Casimir bounds for Cr₈Cu₅ as a sawtooth chain of 6 triangles

Sites 1, 3, 4, 5, 9, 10, 11, 13 are Cr³⁺ (s = 3/2); sites 2, 6, 7, 8, 12 are Cu²⁺ (s = 1/2). H = Σ J Sᵢ·Sⱼ over 18 bonds (model values, cm⁻¹):
J = 30 on 6–7, 7–8
J = 20 on 3–4, 4–5, 5–7, 7–9, 9–10, 10–11
J = −10 on 1–2, 2–3, 5–6, 8–9, 11–12, 12–13
J = 6 on 1–3, 3–5, 9–11, 11–13
Bound E₀, the lowest of its 2,097,152 energies, by splitting H into solvable pieces.

Bounds are rounded outwards (lower ones down, upper ones up). Gaps, the slack and its shares come from the printed numbers.

If H is a sum of pieces, E₀ is at least the sum of their lowest eigenvalues. S(A) sums the spins on the sites A, so S(A)² = Σ s(s+1) + 2Σ Sᵢ·Sⱼ. Two such spins of sizes a and b, coupled to c (written a ⊗ b → c), have S(A)·S(B) = [c(c+1) − a(a+1) − b(b+1)]/2. Images are under (1 13)(2 12)(3 11)(4 10)(5 9)(6 8).

Minimizing each bond, E₀ ≥ −6×10×(1/2)×(3/2) − 4×6×(3/2)×(3/2 + 1) − 4×20×(3/2)×(3/2 + 1) − 2×20×(1/2)×(3/2 + 1) − 2×30×(1/2)×(1/2 + 1) = −530. That would need S₃·S(1,4,5) = −3×3.75 = −11.25, below its minimum −8.25.

A star is a site with some of its neighbours. A linear program shares the couplings among stars:
  10 S₇·S(5,6,8,9) ≥ −10×(1/2)×(4 + 1) = −25
  10 S₇·S(5,6,8) ≥ −10×(1/2)×(5/2 + 1) = −17.5; likewise S₇·S(6,8,9)
  6 S₃·S(1,5) ≥ −6×(3/2)×(3 + 1) = −36; likewise S₁₁·S(9,13)
  20 S₄·S(3,5) ≥ −20×(3/2)×(3 + 1) = −120; likewise S₁₀·S(9,11)
  −10 S₁·S₂ ≥ −10×(3/2)×(1/2) = −7.5; likewise S₁₂·S₁₃
  −10 S₂·S₃ ≥ −10×(1/2)×(3/2) = −7.5; likewise S₁₁·S₁₂
  −10 S₅·S₆ ≥ −10×(3/2)×(1/2) = −7.5; likewise S₈·S₉
Pairs in several pieces get their full J: 2×10 = 20 on 5–7; 3×10 = 30 on 6–7 (and pairs equivalent by symmetry). So E₀ ≥ −25 − 2×17.5 − 2×36 − 2×120 − 2×7.5 − 2×7.5 − 2×7.5 = −417. No weights do better: ⟨Sᵢ·Sⱼ⟩ = 0.75 on 1–2, 2–3, 5–6, 8–9, 11–12, 12–13; −3.75 on 1–3, 4–5, 9–10, 11–13; −2.25 on 3–4, 3–5, 9–11, 10–11; −0.75 on 5–7, 7–9; −0.5 on 6–7, 7–8 obeys all such inequalities at this energy. But it makes S(3,4,5)² = 11.25 + 2×(−2×2.25 − 3.75) = −5.25, below its minimum 0.75.

Adding triangles:
  10 S₇·S(5,6,8,9) ≥ −10×(1/2)×(4 + 1) = −25
  10 S₇·S(5,6,8) ≥ −10×(1/2)×(5/2 + 1) = −17.5; likewise S₇·S(6,8,9)
  3 S(3,4,5)² ≥ 3×(1/2)×(3/2) = 2.25; likewise S(9,10,11)²
  14 S₄·S(3,5) ≥ −14×(3/2)×(3 + 1) = −84; likewise S₁₀·S(9,11)
  −10 S₁·S₂ ≥ −10×(3/2)×(1/2) = −7.5; likewise S₁₂·S₁₃
  6 S₁·S₃ ≥ −6×(3/2)×(3/2 + 1) = −22.5; likewise S₁₁·S₁₃
  −10 S₂·S₃ ≥ −10×(1/2)×(3/2) = −7.5; likewise S₁₁·S₁₂
  −10 S₅·S₆ ≥ −10×(3/2)×(1/2) = −7.5; likewise S₈·S₉
Pairs in several pieces get their full J: 14 + 6 = 20 on 3–4, 4–5; 2×10 = 20 on 5–7; 3×10 = 30 on 6–7 (and pairs equivalent by symmetry). Subtract the squares' s(s+1) terms, 18×3.75 = 67.5. So E₀ ≥ −25 − 2×17.5 + 2×2.25 − 2×84 − 2×7.5 − 2×22.5 − 2×7.5 − 2×7.5 − 67.5 = −381.

S(A)², S(B)² and S(A)·S(B) commute, so mixed pieces are solvable too, bonded or not:
  10 S₇·S(5,6,8,9) ≥ −10×(1/2)×(4 + 1) = −25
  10 S₇·S(5,6,8) ≥ −10×(1/2)×(5/2 + 1) = −17.5; likewise S₇·S(6,8,9)
  −10 S₂·S(1,3) + 3 S(1,3)² is least at 1/2 ⊗ 0 → 1/2: −10×0 + 3×0 = 0 [2 images]
  20 S₄·S(3,5) + 3 S(3,5)² is least at 3/2 ⊗ 3 → 3/2: 20×(−6) + 3×12 = −84 [2 images]
  −10 S₅·S₆ ≥ −10×(3/2)×(1/2) = −7.5; likewise S₈·S₉
Pairs in several pieces get their full J: 2×10 = 20 on 5–7; 3×10 = 30 on 6–7 (and pairs equivalent by symmetry). Subtract the squares' s(s+1) terms, 24×3.75 = 90. So E₀ ≥ −25 − 2×17.5 − 2×84 − 2×7.5 − 90 = −333.

Any state's mean energy bounds E₀ from above. A collinear state with 3, 5, 6, 8, 9, 11 down frustrates 2–3, 3–5, 9–11, 11–12 and gives −4×45 − 2×15 − 2×13.5 − 6×7.5 + 2×7.5 + 2×13.5 = −240. In a coupled state Sᵢ acts as gᵢS(A) (projection theorem), with g = 1 at first. Joining A to B adds the energy K times the product S(A)·S(B), where K = Σ J gᵢgⱼ over the bonds between them:
  Align S(3,5) to 3: g = 1/2, inner bonds 6×2.25 = 13.5.
  Align S(6,8) to 1: g = 1/2.
  Align S(7,13) to 2: g = 1/4 for s = 1/2 and 3/4 for s = 3/2.
  Align S(9,11) to 3: g = 1/2, inner bonds 6×2.25 = 13.5.
  S(9,11) with S₁₀, 3 ⊗ 3/2 → 3/2: product (3.75 − 12 − 3.75)/2 = −6, K = 2×20×(1/2) = 20, energy −120; g scales by (12 − 6)/3.75 = 8/5 and −3/5.
  S(3,5) with S₄, 3 ⊗ 3/2 → 3/2: product (3.75 − 12 − 3.75)/2 = −6, K = 2×20×(1/2) = 20, energy −120; g scales by (12 − 6)/3.75 = 8/5 and −3/5.
  S(3,4,5) with S(6,8), 3/2 ⊗ 1 → 5/2: product (8.75 − 3.75 − 2)/2 = 1.5, K = −10×(1/2)×(4/5) = −4, energy −6; g scales by (3.75 + 1.5)/8.75 = 3/5 and 2/5.
  S(3,4,5,6,8) with S₁₂, 5/2 ⊗ 1/2 → 2: product (6 − 8.75 − 0.75)/2 = −1.75, K = 0, energy 0; g scales by (8.75 − 1.75)/6 = 7/6 and −1/6.
  S(3,4,5,6,8,12) with S(9,10,11), 2 ⊗ 3/2 → 7/2: product (15.75 − 6 − 3.75)/2 = 3, K = −10×(7/30)×(4/5) − 10×(−1/6)×(4/5) = −8/15, energy −1.6; g scales by (6 + 3)/15.75 = 4/7 and 3/7.
  S(3,4,5,6,8…12) with S(7,13), 7/2 ⊗ 2 → 3/2: product (3.75 − 15.75 − 6)/2 = −9, K = 20×(1/4)×(8/25) + 2×30×(2/15)×(1/4) + 20×(1/4)×(12/35) + 6×(12/35)×(3/4) − 10×(−2/21)×(3/4) = 53/7, energy −477/7; g scales by (15.75 − 9)/3.75 = 9/5 and −4/5.
  S₁ with S(3…13), 3/2 ⊗ 3/2 → 1: product (2 − 3.75 − 3.75)/2 = −2.75, K = 6×(72/125) = 3.456, energy −9.504; g scales by 1/2 and 1/2.
  S(1,3…13) with S₂, 1 ⊗ 1/2 → 3/2: product (3.75 − 2 − 0.75)/2 = 0.5, K = −10×(1/2) − 10×(36/125) = −7.88, energy −3.94.
So E₀ ≤ 2×13.5 − 2×120 − 6 − 1.6 − 477/7 − 9.504 − 3.94 < −302.18, with S = 3/2.

method | certified E₀ | relative gap to −317.18
18 bonds | ≥ −530.00 | 67%
+ 63 stars | ≥ −417.00 | 31%
+ 6 triangles | ≥ −381.00 | 20%
9 pieces as above | ≥ −333.00 | 5.0%
SDP, ⟨O†O⟩ ≥ 0 for O linear in the spins (42 moments, <0.1 s) | ≥ −458.13 | 44%
SDP, O quadratic (1417 moments, 2 s) | ≥ −319.65 | 0.78%
collinear | ≤ −240.00 | 24%
coupled | ≤ −302.18 | 4.7%
matrix-product state (80 multiplets kept, S = 1/2, 0.8 s) | ≤ −317.18 | 0

Uncertified ⟨Sᵢ·Sⱼ⟩, averaged over images, in the matrix-product state (coupled state in brackets): 0.33 (0.45) on 1–2, −2.80 (−1.95) on 1–3, −0.02 (−0.13) on 2–3, −2.92 (−3.00) on 3–4, 2.08 (2.25) on 3–5, −2.93 (−3.00) on 4–5, 0.69 (0.58) on 5–6, −0.82 (−0.75) on 5–7, −0.36 (−0.30) on 6–7. The last split's slack, −317.18 + 333 = 15.82, divides among its pieces by how far their means in that state (from unrounded correlations) exceed their minima:
piece | mean | minimum | share with images
−10 S₂·S(1,3) + 3 S(1,3)² | 2.6 | 0 | 33%
10 S₇·S(5,6,8) | −15.4 | −17.5 | 27%
20 S₄·S(3,5) + 3 S(3,5)² | −82.17 | −84 | 23%
10 S₇·S(5,6,8,9) | −23.54 | −25 | 9%
−10 S₅·S₆ | −6.86 | −7.5 | 8%